The curvature of the energy in N for hard-core bosons on a graph of six sites and nine bonds

The bonds ⟨ij⟩ are 1–2, 1–3, 1–4, 2–3, 2–4, 3–4, 4–5, 4–6, 5–6. N bosons, at most one to a site, have H = Σ [V nᵢnⱼ − t(bᵢ†bⱼ + bⱼ†bᵢ)]. With E(N) the lowest eigenvalue, is G = E(N + 1) + E(N − 1) − 2E(N) positive?
  (a) N = 4; t = 2 on 1–2, 1–3, 2–3 and 1 elsewhere; V = −2 on 5–6, 8 on 1–2, 1–3, 2–3 and 2 elsewhere
  (b) N = 4; t = 1; V = −1

Bounds are rounded outwards (lower ones down, upper ones up). Percentages come from the rounded numbers as printed.

(a) Take N = 3. No off-diagonal element is positive, so by Perron–Frobenius some ground state is nonnegative and has every symmetry. Up to the site permutations (1 2 3), (1 2) and (5 6), the amplitudes (with their weights) are ψ₁ on 111000 (1), ψ₂ on 110100 (3), ψ₃ on 110010 (6), ψ₄ on 100110 (6), ψ₅ on 100011 (3), ψ₆ on 000111 (1). The weight w counts the configurations that share an amplitude. H is symmetric for the squared norm Σ wψ², and ⟨H⟩ = Σ wψ(Hψ)/Σ wψ². On the amplitudes, H acts as
  (Hψ)₁ = 24ψ₁ − 3ψ₂
  (Hψ)₂ = −ψ₁ + 8ψ₂ − 2ψ₃
  (Hψ)₃ = −ψ₂ + 3ψ₃ − 2ψ₄
  (Hψ)₄ = −2ψ₃ − ψ₄ − ψ₅
  (Hψ)₅ = −2ψ₄ − 6ψ₅ − ψ₆
  (Hψ)₆ = −3ψ₅ + 2ψ₆
For any positive ψ, the lowest level is a weighted average of the entry-by-entry ratios Hψ/ψ, as the overlap of ψ with that nonnegative ground state shows. So the least ratio is a lower bound (Barta), while ⟨H⟩ is an upper bound. ψ = (1, 1, 1, 4, 20, 7) gives Hψ = (21, 5, −6, −26, −135, −46), with ratios of about 21, 5, −6, −6.5, −6.75, −6.57. The least gives E(3) ≥ −27/4 = −6.75, and ⟨H⟩ = (21 + 15 − 36 − 624 − 8100 − 322)/(1 + 3 + 6 + 96 + 1200 + 49) = −9046/1355 ≤ −6.6760.

Take N = 4. The amplitudes (with their weights) are ψ₁ on 111100 (1), ψ₂ on 111010 (2), ψ₃ on 110110 (6), ψ₄ on 110011 (3), ψ₅ on 100111 (3). Now
  (Hψ)₁ = 30ψ₁ − 2ψ₂
  (Hψ)₂ = −ψ₁ + 23ψ₂ − 3ψ₃
  (Hψ)₃ = −ψ₂ + 9ψ₃ − ψ₄
  (Hψ)₄ = −2ψ₃ + 2ψ₄ − 2ψ₅
  (Hψ)₅ = −2ψ₄
ψ = (1, 1, 2, 17, 26) gives Hψ = (28, 16, 0, −22, −34), with ratios of about 28, 16, 0, −1.29, −1.31. The least gives E(4) ≥ −17/13 ≥ −1.3077, and ⟨H⟩ = (28 + 32 − 1122 − 2652)/(1 + 2 + 24 + 867 + 2028) = −619/487 ≤ −1.2710.

Take N = 5. The amplitudes (with their weights) are ψ₁ on 111110 (2), ψ₂ on 111011 (1), ψ₃ on 110111 (3). Now
  (Hψ)₁ = 31ψ₁ − ψ₂
  (Hψ)₂ = −2ψ₁ + 22ψ₂ − 3ψ₃
  (Hψ)₃ = −ψ₂ + 10ψ₃
ψ = (1, 8, 32) gives Hψ = (23, 78, 312), with ratios 23, 9.75, 9.75. The least gives E(5) ≥ 39/4 = 9.75, and ⟨H⟩ = (46 + 624 + 29952)/(2 + 64 + 3072) ≤ 9.7585.

Hence G ≥ 9.75 − 6.75 − 2·(−1.271) = 5.542 and G ≤ 9.7585 − 6.676 − 2·(−1.3077) = 5.6979, a range of 2.8% of the uncertified numerical value 5.616. So G > 0, and at any chemical potential μ strictly between 5.479 and 11.021, E − μN is lower at N = 4 than at 3 or 5.

(b) Take N = 3. Up to the site permutations (1 2 3), (1 2) and (5 6), the amplitudes (with their weights) are ψ₁ on 111000 (1), ψ₂ on 110100 (3), ψ₃ on 110010 (6), ψ₄ on 100110 (6), ψ₅ on 100011 (3), ψ₆ on 000111 (1). Now
  (Hψ)₁ = −3ψ₁ − 3ψ₂
  (Hψ)₂ = −ψ₁ − 5ψ₂ − 2ψ₃
  (Hψ)₃ = −ψ₂ − 4ψ₃ − 2ψ₄
  (Hψ)₄ = −2ψ₃ − 5ψ₄ − ψ₅
  (Hψ)₅ = −2ψ₄ − 3ψ₅ − ψ₆
  (Hψ)₆ = −3ψ₅ − 3ψ₆
ψ = (18, 26, 22, 24, 13, 9) gives Hψ = (−132, −192, −162, −177, −96, −66), with ratios of about −7.33, −7.38, −7.36, −7.375, −7.38, −7.33. The least gives E(3) ≥ −96/13 ≥ −7.3847, and ⟨H⟩ = (−2376 − 14976 − 21384 − 25488 − 3744 − 594)/(324 + 2028 + 2904 + 3456 + 507 + 81) ≤ −7.3722.

Take N = 4. The amplitudes (with their weights) are ψ₁ on 111100 (1), ψ₂ on 111010 (2), ψ₃ on 110110 (6), ψ₄ on 110011 (3), ψ₅ on 100111 (3). Now
  (Hψ)₁ = −6ψ₁ − 2ψ₂
  (Hψ)₂ = −ψ₁ − 4ψ₂ − 3ψ₃
  (Hψ)₃ = −ψ₂ − 7ψ₃ − ψ₄
  (Hψ)₄ = −2ψ₃ − 4ψ₄ − 2ψ₅
  (Hψ)₅ = −2ψ₄ − 6ψ₅
ψ = (24, 30, 37, 26, 21) gives Hψ = (−204, −255, −315, −220, −178), with ratios of about −8.5, −8.5, −8.51, −8.46, −8.48. The least gives E(4) ≥ −315/37 ≥ −8.5136, and ⟨H⟩ = (−4896 − 15300 − 69930 − 17160 − 11214)/(576 + 1800 + 8214 + 2028 + 1323) ≤ −8.5001.

Take N = 5. The amplitudes (with their weights) are ψ₁ on 111110 (2), ψ₂ on 111011 (1), ψ₃ on 110111 (3). Now
  (Hψ)₁ = −8ψ₁ − ψ₂
  (Hψ)₂ = −2ψ₁ − 4ψ₂ − 3ψ₃
  (Hψ)₃ = −ψ₂ − 8ψ₃
ψ = (1, 1, 1) gives Hψ = (−9, −9, −9), and the ratios are all equal, so E(5) = −9.

Hence G ≥ −9 − 7.3847 − 2·(−8.5001) = 0.6155 and G ≤ −9 − 7.3722 − 2·(−8.5136) = 0.655, a range of 6.3% of the numerical value 0.628. So G > 0, and at any chemical potential μ strictly between −1.1154 and −0.4999, E − μN is lower at N = 4 than at 3 or 5.